Replacing the long-range repulsion in a C₁₁H₁₁ radical with one hexagon by a short-range lower bound

The molecule is C₁₁H₁₁, with the SMILES [CH2]C1=CC=C(C=C)C(=C)C1=C. Its 11 carbons, numbered in that order, have one π orbital each, and the 11 bonds are 1–2–…–7, 8–9, 10–11, 2–10, 5–8 and 8–10. The Hamiltonian is H = −t Σ hᵢⱼ + U Σ nᵢ↑nᵢ↓ + Σ Vᵢⱼ(nᵢ − 1)(nⱼ − 1), where hᵢⱼ = Σσ (c†ᵢσ cⱼσ + h.c.) hops along a bond. Here t = 2.4 eV and U = 11.26 eV. The geometry is idealized as flat, with bonds of 1.4 Å, regular rings, radial bonds from the rings and 120° angles in the chains; 8–5–6–7 is trans. The last sum has each pair of atoms once. At r Å apart, Vᵢⱼ is Ohno's form U/√(1 + (Ur/14.4)²) rounded to 0.01 eV, which at the shortest distances gives 7.59 eV at 1.40 Å, 5.25 eV at 2.425 Å and 4.68 eV at 2.80 Å.

E₀ is the lowest energy of this finite Pariser–Parr–Pople model with 11 π electrons. How much of the repulsion can a short-range model keep, while staying below it as an operator?

Bounds are rounded outwards (lower ones down, upper ones up), and the uniform repulsion W is rounded down. Errors come from the printed numbers.

Up to one-body terms the repulsion is ½Σᵢⱼ Vᵢⱼnᵢnⱼ, with Vᵢᵢ = U. Some of its rows are:
atom 1: 11.26, 7.59, 5.25, 3.67, 3.28, 2.51, 2.20, 3.67, 2.87, 5.25, 4.68
atom 2: 7.59, 11.26, 7.59, 5.25, 4.68, 3.28, 2.77, 5.25, 3.67, 7.59, 5.25
atom 3: 5.25, 7.59, 11.26, 7.59, 5.25, 3.67, 3.28, 4.68, 3.28, 5.25, 3.67
atom 4: 3.67, 5.25, 7.59, 11.26, 7.59, 5.25, 4.68, 5.25, 3.67, 4.68, 3.28
atom 5: 3.28, 4.68, 5.25, 7.59, 11.26, 7.59, 5.25, 7.59, 5.25, 5.25, 3.67
atom 6: 2.51, 3.28, 3.67, 5.25, 7.59, 11.26, 7.59, 5.25, 4.68, 3.67, 2.87

Put xᵢ = nᵢ − 1, so that Σxᵢ = 0; all eigenvalues below are on such neutral vectors. If V − W is positive semidefinite on them, dropping ½x·(V − W)x can only lower the energy. This is Onsager's argument, and it leaves the repulsion W and a one-body potential. The simpler model's ground state, tried in the full H, also gives an upper bound. A uniform on-site W can be as large as V's least eigenvalue, 1.600 eV, whose charge pattern is (0.11, −0.38, 0.26, −0.28, 0.43, −0.19, 0.07, −0.47, 0.16, 0.45, −0.15). With W = 1.59 eV, the dropped term's mean in H's numerical ground state is spread over V's eigenvectors as follows.

eigenvalue v | ⟨x²⟩ along it | ½(v − 1.59)⟨x²⟩
1.600 | 0.7051 | 0.004
2.175 | 0.6103 | 0.179
2.537 | 0.6038 | 0.286
3.397 | 0.5531 | 0.500
4.558 | 0.4374 | 0.649
5.179 | 0.3665 | 0.658
6.365 | 0.2054 | 0.490
8.961 | 0.1586 | 0.585
12.526 | 0.0974 | 0.533
16.918 | 0.0669 | 0.513

A small semidefinite program then chooses, for each of three ranges, a W that is positive semidefinite on neutral vectors and makes that mean nearly least, and V − W ⪰ 0 is checked exactly after rounding. The longest-ranged W is not shown. The table has each entry where some W isn't 0.

atom or pair | V | W on-site | W up to one bond
1 | 11.26 | 5.39 | 4.96
2 | 11.26 | 0.32 | 3.52
3 | 11.26 | 3.54 | 5.05
4 | 11.26 | 0.85 | 5.08
5 | 11.26 | 2.00 | 3.95
6 | 11.26 | 0.70 | 4.06
7 | 11.26 | 5.37 | 5.80
8 | 11.26 | 0.06 | 3.83
9 | 11.26 | 5.29 | 5.80
10 | 11.26 | 1.55 | 4.35
11 | 11.26 | 2.94 | 4.77
1–2 | 7.59 | 0 | 1.00
2–3 | 7.59 | 0 | 1.21
2–10 | 7.59 | 0 | 1.30
3–4 | 7.59 | 0 | 2.22
4–5 | 7.59 | 0 | 1.41
5–6 | 7.59 | 0 | 1.21
5–8 | 7.59 | 0 | 1.11
6–7 | 7.59 | 0 | 1.64
8–9 | 7.59 | 0 | 1.59
8–10 | 7.59 | 0 | 1.23
10–11 | 7.59 | 0 | 1.39

Each interacting model's energy is certified by Barta's inequality in Lieb's cone of spin-reflection-positive states, in about 0.9 s. The best determinant found gives −21.412 eV, which is 1.430 eV above the last row's upper bound. Errors are measured from that bound, as shares of this correlation energy.

W | largest eigenvalue of V − W | dropped term's mean in H's state | Σ⟨nᵢ↑nᵢ↓⟩ in the simpler model | E₀ ≥ | E₀ ≤ | lower bound's error
none (Hartree) | 16.92 | 7.419 | 2.70 | −32.172 | −20.568 | 652%
uniform on-site | 15.33 | 4.397 | 2.39 | −28.127 | −21.679 | 370%
on-site | 14.49 | 3.062 | 2.14 | −26.448 | −22.146 | 252%
up to one bond | 10.40 | 1.312 | 2.03 | −24.281 | −22.688 | 101%
up to two bonds | 7.86 | 0.854 | 1.99 | −23.760 | −22.767 | 64%
all of V | 0.00 | 0.000 | 1.90 | −22.843 | −22.842 | –

Cutting V off in the fluctuations x, while keeping the one-body potential, isn't safe. Taking U alone or U and the bonds' Vᵢⱼ as W leaves least eigenvalues of −9.66 and −10.84 eV in V − W, and gives energies of about −13.188 and −28.796 eV, the first of which is above E₀.